Rydberg blockade on a 47-site patch of the honeycomb lattice, at detuning Δ = 1

47 atoms sit on a triangular grid of spacing 1 (dots are empty):
 .   .   .   .   .   1   2   .   .   .   .
   .   .   .   3   4   .   5   6   .   .   .
 .   .   7   8   .   9  10   .  11  12   .
   .  13   .  14  15   .  16  17   .  18  19
20   .  21  22   .  23  24   .  25  26   .
  27  28   .  29  30   .  31  32   .  33   .
 .   .  34  35   .  36  37   .  38  39   .
   .   .   .  40  41   .  42  43   .   .   .
 .   .   .   .   .  44  45   .   .   .   .
   .   .   .   .  46   .  47   .   .   .   .
A radius of 2.3 blockades 212 pairs. No such pair may be doubly excited. In units of half the Rabi frequency, H = −Σ σˣᵢ − Δk on the allowed configurations, where k counts excited atoms and Δ = 1. Bound the lowest energy E₀.

Bounds, including those on Hψ/ψ, ⟨k⟩ and the cliques' levels, are rounded outwards (lower ones down, upper ones up). Widths come from the printed bounds.

Keeping the blockade only inside the cliques {1,2}, {3,4,8,9,14,15}, {5,6,10,11,16,17}, {7}, {12,18,19}, {13,20,27}, {21,22,28,29,34,35}, {23,24,30,31,36,37}, {25,26,32,33,38,39}, {40,41,44,46}, {42,43,45,47} enlarges the space, which can only lower the energy. Each clique is then a superatom whose drive grows as √size, with lowest level −(1 + √(1 + 4×6))/2 = −3, −(1 + √(1 + 4×4))/2 > −2.562, −(1 + √(1 + 4×3))/2 > −2.303, −(1 + √(1 + 4×2))/2 = −2 and −(1 + √(1 + 4×1))/2 > −1.619, so E₀ ≥ −5×3 − 2×2.562 − 2×2.303 − 2 − 1.619 = −28.349.

Off-diagonal elements are ≤ 0, so E₀ ≥ min Hψ/ψ for any ψ > 0 (Barta). The N(k) configurations with k excitations leave at most F(k) atoms free to be excited. Take ψ = 0.61ᵏ. Then Hψ/ψ (last column) is lowest for an excited set that leaves the most free:
k | N | such a set | F | −k/0.61 − k − 0.61F ≥
0 | 1 | {} | 47 | −28.67
1 | 47 | {19} | 42 | −28.26
2 | 869 | {7,20} | 37 | −27.85
3 | 8189 | {7,20,34} | 33 | −28.05
4 | 42,683 | {7,19,20,34} | 28 | −27.64
5 | 125,534 | {7,19,20,34,39} | 23 | −27.23
6 | 205,371 | {1,6,7,15,20,34} | 18 | −26.82
7 | 178,602 | {1,6,7,15,19,20,34} | 14 | −27.02
8 | 75,694 | {7,19,20,30,34,39,42,46} | 10 | −27.22
9 | 13,255 | {1,6,7,15,18,20,31,34,39} | 5 | −26.81
10 | 696 | {1,6,7,15,20,31,34,39,41,47} | 2 | −27.62
11 | 5 | {1,6,7,15,18,20,31,34,39,41,47} | 0 | −29.04
So this ψ gives E₀ ≥ −29.04. From above, ψ = 0.55ᵏ weights the rows by N×0.3025ᵏ, mostly k = 1 (1.2%), k = 2 (6.6%), k = 3 (18.9%), k = 4 (29.8%), k = 5 (26.5%), k = 6 (13.1%) and k = 7 (3.4%). The unrounded weights give ⟨k⟩ ≥ 4.289, so E₀ ≤ −(1 + 2/0.55)⟨k⟩ ≤ −19.88.

Now let ψ be any function of k. Barta gives E₀ ≥ −27.13 if every ratio r(k) = ψ(k+1)/ψ(k) has F(k)r(k) ≤ 27.13 − k − k/r(k−1). Rounding each down:
  r(0) = 27.13/47 → 0.5772
  r(1) = (27.13 − 1 − 1/0.5772)/42 → 0.5808
  r(2) = (27.13 − 2 − 2/0.5808)/37 → 0.5861
  r(3) = (27.13 − 3 − 3/0.5861)/33 → 0.5761
  r(4) = (27.13 − 4 − 4/0.5761)/28 → 0.578
  r(5) = (27.13 − 5 − 5/0.578)/23 → 0.586
  r(6) = (27.13 − 6 − 6/0.586)/18 → 0.605
  r(7) = (27.13 − 7 − 7/0.605)/14 → 0.6114
  r(8) = (27.13 − 8 − 8/0.6114)/10 → 0.6045
  r(9) = (27.13 − 9 − 9/0.6045)/5 → 0.6483
  r(10) = (27.13 − 10 − 10/0.6483)/2 → 0.8525
and finally 27.13 − 11 − 11/0.8525 ≈ 3.2 ≥ 0. This is a tridiagonal eigenproblem with squared off-diagonals (k+1)F(k) = 47, 84, 111, 132, 140, 138, 126, 112, 90, 50, 22. Rayleigh's upper bound replaces F(k) by its mean (k+1)N(k+1)/N(k), giving 47, 74.0, 84.8, 83.4, 73.5, 58.9, 42.6, 27.1, 14.2, 5.25, 0.869.

Barta's and Rayleigh's bounds, each optimized separately, with parameters counted after symmetry and widths relative to the 9.9556 that driving provably gains below −11:
  ψ(k), from the two tridiagonal eigenvalues (11 parameters): [−27.1250, −19.9672], 72%
  a factor per excited atom (47 parameters, 11 s): [−26.3890, −20.7462], 57%
  eigenvector (all 650,946 configurations, 6 s): [−20.9557, −20.9556]

Elsewhere ψ(k) gives [−9.45, −8.30] at Δ = −4, [−21.54, −16.24] at Δ = 0, [−33.95, −25.05] at Δ = 2 and [−221.11, −220.04] at Δ = 20. For large Δ the ends approach −11Δ − 22/Δ and −11Δ − 0.869/Δ.